The monomer–dimer gas on the edge-decorated honeycomb lattice with two types of bond

The infinite edge-decorated honeycomb lattice has sites A to E in each cell (r₁,r₂). With a bare letter meaning cell 0, the bonds of type 1 are the translates of A–B, A–C and A–E(0,−1); those of type 2 are the translates of B–D(−1,0), C–D and D–E. Dimers cover bonds, no two sharing a site, with activity z on type 1 and 2z on type 2, where z = 1/4. Bound the pressure p = lim (ln Z)/N per site.

Bounds are rounded outwards (lower ones down, upper ones up), and the gaps between them come from the printed numbers.

By Heilmann–Lieb the matching polynomial's roots are real, with squares x ≤ 4×4 = 16, as a path continues along bonds of total weight at most 4. So p is the mean of g(x) = ½ ln(1 + (1/4)x), whose derivatives alternate in sign. By Godsil, ⟨xᵏ⟩ counts closed walks of length 2k on the tree of self-avoiding paths, each outward step weighted by its activity over z.

From A, the paths of 1, 2, … steps weigh 3, 6, 24, 24, 48, and the closed walks of 2, 4, … steps 3, 3² + 3×2 = 15, 3³ + 2×3×6 + 3×2² + 24 = 99, then 735 and 5715.
From B, C or E, the paths of 1, 2, … steps weigh 3, 10, 12, 32, 48, and the closed walks of 2, 4, … steps 3, 3² + 2 + 2×4 = 19, 3³ + 2×3×10 + 2² + 2×4² + 12 = 135, then 1003 and 7623.
From D, the paths of 1, 2, … steps weigh 6, 6, 12, 24, 96, and the closed walks of 2, 4, … steps 6, 6² + 3×2×1 = 42, 6³ + 2×6×6 + 3×2×1² + 12 = 306, then 2274 and 17154.
With one ring of 12 bonds per cell, of total weight 64, the mean first departs from that on the tree of all non-reversing paths at k = 12: 90515962818/5 − 24×64/5 = 90515961282/5.

For k = 0, 1, …, the moments mₖ = ⟨xᵏ⟩ begin 1, 18/5, 114/5, 162, 6018/5, 45738/5, 352866/5, 2754378/5. The means of (16 − x)xᵏ begin 62/5, 174/5, 1014/5, 6942/5, 10110, 378942/5.

A Gauss, Radau or Lobatto rule replaces the spectrum by a few weighted nodes with the same moments up to order K, fixing none, one or both ends of x's range as nodes. The others are the roots of a polynomial that is orthogonal under the weight which vanishes at those ends. The rule integrates a Hermite interpolant of g, whose remainder has one sign, so rules with a node at 0 give lower bounds and the others upper bounds.
K = 1: Lobatto gives (31/40) g(0) + (9/40) g(16), so p ≥ 0.181.
   Gauss gives g(18/5), so p ≤ 0.321.
K = 2: Radau gives (41/95) g(0) + (54/95) g(19/3), so p ≥ 0.269.
   Radau gives 0.9399 g(87/31) + (123/2045) g(16) ≈ 0.2498 + 0.0484, so p ≤ 0.299.
K = 3: Lobatto gives (679/1690) g(0) + 0.5870 g(169/29) + (33/2950) g(16) ≈ 0 + 0.2638 + 0.0090, so p ≥ 0.2728.
   Gauss, from the roots of 41x² − 333x + 264, gives 0.5727 g(0.8904) + 0.4273 g(7.232) ≈ 0.0576 + 0.2206, so p ≤ 0.2782.
K = 4: Radau, from the roots of 11x² − 111x + 208, gives (37/130) g(0) + 0.3595 g(2.487) + 0.35585 g(7.604) ≈ 0 + 0.0869 + 0.1895, so p ≥ 0.2764.
   Radau, from the roots of 679x² − 5291x + 3744, gives 0.55040 g(0.78713) + 0.4477 g(7.005) + 0.001911 g(16) ≈ 0.04944 + 0.22655 + 0.00154, so p ≤ 0.2776.
K = 5: Lobatto, from the roots of 208x² − 2033x + 3549, gives 0.2719 g(0) + 0.35651 g(2.2754) + 0.37125 g(7.4986) + (15/48538) g(16) ≈ 0 + 0.080276 + 0.196007 + 0.000249, so p ≥ 0.27653.
   Gauss, from the roots of 148x³ − 1773x² + 5069x − 1800, gives 0.427566 g(0.41259) + 0.257899 g(3.7905) + 0.314535 g(7.7766) ≈ 0.02099 + 0.08596 + 0.16982, so p ≤ 0.27677.
K = 6: Radau, from the roots of 75x³ − 1174x² + 5349x − 6122, gives 0.24221 g(0) + 0.32385 g(1.7267) + 0.208301 g(5.86103) + 0.2256438 g(8.065582) ≈ 0 + 0.058106 + 0.093975 + 0.124562, so p ≥ 0.276643.
   Radau, from the roots of 28953x³ − 329842x² + 859115x − 258354, gives 0.400615 g(0.345047) + 0.2648626 g(3.367329) + 0.33443 g(7.6799) + 9.338×10⁻⁵ g(16) ≈ 0.0165739 + 0.0808839 + 0.1791834 + 0.0000751, so p ≤ 0.276717.

Gaps are relative to the last row's midpoint, p ≈ 0.277, and K = 9 is skipped.
K | p ≥ | p ≤ | gap/p
6 | 0.276643 | 0.276717 | 0.027%
7 | 0.276648 | 0.276662 | 0.0051%
8 | 0.2766567 | 0.2766598 | 0.0011%
10 | 0.27665732 | 0.27665756 | 8.7×10⁻⁵%
These rules and 15 exact moments took 0.09 s. The Mayer series begins 9/20 − 57/160 + 27/64 − 3009/5120 ≈ −0.07207, with growing terms from the second on. Over a range of z, K = 8 gives:
z | p ≥ | p ≤
1/16 | 0.095154 | 0.095155
1/8 | 0.167555 | 0.167556
1/4 | 0.276656 | 0.276660
1/2 | 0.425797 | 0.425861
1 | 0.61252 | 0.61318
5/2 | 0.9051 | 0.9111

The covered share of the sites is ρ = ⟨zx/(1 + zx)⟩. Its derivatives in x alternate too, and the rules without the top node are Padé approximants. These are the first few.
ρ ≤ 18z/(5 + 18z) ≤ 0.4737
ρ ≥ 54z/(15 + 95z) ≥ 0.3483
ρ ≤ (738z + 1320z²)/(205 + 1665z + 1320z²) ≤ 0.3794
ρ ≥ (198z + 744z²)/(55 + 555z + 1040z²) ≥ 0.3710
ρ ≤ (2664z + 15042z² + 9000z³)/(740 + 8865z + 25345z² + 9000z³) ≤ 0.3732
K = 10 gives 0.3724023 ≤ ρ ≤ 0.3724051. The Bethe approximation, which ignores rings, gives p ≈ 0.27665737, and that is not excluded by the bounds.